Ternary alloy on the triangular lattice: how to share the energy among clusters

The infinite triangular lattice consists of the integer points (x, y), with metric R² = x² + xy + y². Each site holds an atom X, Y or Z. An X or Y has the energy −μ, and a pair of them has V, labelled by its symmetry class and species. Z has no energy.

class | R² | example | pairs per site
1 | 1 | (0,0) to (1,0) | 3

Bound the ground-state energy per site, E₀, for (V₁_XX, V₁_YY, V₁_XY, μ_X, μ_Y) = (5, 2, 1, 6, 8), (4, 3, 1, 3, 7) and (3, 3, 2, 6, 3).

With θ and P the fractions of sites and of ordered pairs that hold those species, the energy per site is E = 3V₁_XX P₁_XX + 3V₁_YY P₁_YY + 6V₁_XY P₁_XY − μ_X θ_X − μ_Y θ_Y. If a cluster's energy ε averages to E over its symmetry images, then E₀ ≥ min ε. Equal shares divide each coefficient by the number of such terms in the cluster. Optimized shares, from a linear program, move weight between terms that are congruent under the lattice's symmetries. Consistent marginals also allow differences of congruent products that are not in H, which average to zero too. Every bound is checked exactly on all states. The clusters need not be nested, and a site's letter also stands for its value.

sites | cluster | terms in θ_X, θ_Y, P₁_XX, P₁_YY, P₁_XY | states up to symmetry
3 | a (0,0), b (1,0), c (0,1) | 3, 3, 3, 3, 6 | 10
4 | a (0,0), b (1,0), c (0,1), d (1,1) | 4, 4, 5, 5, 10 | 36
5 | a (0,−1), b (−1,0), c (0,0), d (1,0), e (0,1) | 5, 5, 6, 6, 12 | 81
7 | a (1,0), b (2,0), c (0,1), d (1,1), e (2,1), f (0,2), g (1,2) | 7, 7, 12, 12, 24 | 276

The 3-site cluster can be checked by hand. The table below lists its states up to symmetry, with their sums of the terms in θ_X, θ_Y, P₁_XX, P₁_YY, P₁_XY, and their energies.
For (5, 2, 1, 6, 8), equal shares for (θ_X, θ_Y, P₁_XX, P₁_YY, P₁_XY) are (−2, −8/3, 5, 2, 1), which gives ε₁ ≥ −11/3.
For (4, 3, 1, 3, 7), equal shares are (−1, −7/3, 4, 3, 1), which gives ε₂ ≥ −7/3.
For (3, 3, 2, 6, 3), equal shares are (−2, −1, 3, 3, 2), which gives ε₃ ≥ −2.

abc | sums of its terms | 3ε₁ | 3ε₂ | ε₃
ZZZ | 0, 0, 0, 0, 0 | 0 | 0 | 0
ZZX | 1, 0, 0, 0, 0 | −6 | −3 | −2
ZZY | 0, 1, 0, 0, 0 | −8 | −7 | −1
ZXX | 2, 0, 1, 0, 0 | 3 | 6 | −1
ZXY | 1, 1, 0, 0, 1 | −11 | −7 | −1
ZYY | 0, 2, 0, 1, 0 | −10 | −5 | 1
XXX | 3, 0, 3, 0, 0 | 27 | 27 | 3
XXY | 2, 1, 1, 0, 2 | 1 | 5 | 2
XYY | 1, 2, 0, 1, 2 | −10 | −2 | 3
YYY | 0, 3, 0, 3, 0 | −6 | 6 | 6

For (5, 2, 1, 6, 8), take species Y where x − y ≡ 0 mod 3; species X for 1; otherwise species Z (3-site √3×√3 cell). Its moments (θ_X, θ_Y, P₁_XX, P₁_YY, P₁_XY) are (1/3, 1/3, 0, 0, 1/6), so E₀ ≤ −11/3. The table gives a lowest state of each cluster under equal shares, and its lower bounds. Gaps, in brackets, are relative to the ordering energy (a uniformly random configuration’s energy minus this one’s), −5/3 + 11/3 = 2. Consistent marginals gain nothing over optimized shares on these clusters. An entry “same” repeats the bound to its left.

sites | lowest state | equal | optimized
3 | ZXY | −11/3 | same
4 | YZXY | −43/10 (32%) | −11/3
5 | XYZXY | −23/5 (47%) | −11/3
7 | XYYZXXY | −9/2 (42%) | −11/3

So E₀ = −11/3. On 4 sites equal shares pick YZXY, which, averaged over the cluster's symmetries, gives ⟨bʸ⟩ = 0 but ⟨aʸ⟩ = 1 (aˣ is 1 if a holds X, and otherwise 0), although these are congruent.

For (4, 3, 1, 3, 7), take the structure found for (5, 2, 1, 6, 8). Its moments are (1/3, 1/3, 0, 0, 1/6), so E₀ ≤ −7/3. Gaps, in brackets, are relative to the ordering energy, −1/3 + 7/3 = 2. Consistent marginals gain nothing over optimized shares on these clusters.

sites | lowest state | equal | optimized
3 | ZZY | −7/3 | same
4 | YZZY | −7/2 (58%) | −7/3
5 | XYZXY | −3 (33%) | −7/3
7 | ZYYZZZY | −3 (33%) | −7/3

So E₀ = −7/3.

For (3, 3, 2, 6, 3), take species X where x − y ≡ 0 mod 3; otherwise species Z (3-site √3×√3 cell). Its moments are (1/3, 0, 0, 0, 0), so E₀ ≤ −2. Gaps, in brackets, are relative to the ordering energy, 1/3 + 2 = 7/3. Consistent marginals gain nothing over optimized shares on these clusters.

sites | lowest state | equal | optimized
3 | ZZX | −2 | same
4 | XZZX | −3 (43%) | −2
5 | ZXZZX | −12/5 (17%) | −2
7 | ZXXZZZX | −18/7 (24%) | −2

So E₀ = −2. On 4 sites equal shares pick XZZX, which gives ⟨bˣ⟩ = 0 but ⟨aˣ⟩ = 1.

The linear programs for the two largest clusters took 0.06 s on 5 sites and 0.1 s on 7 sites.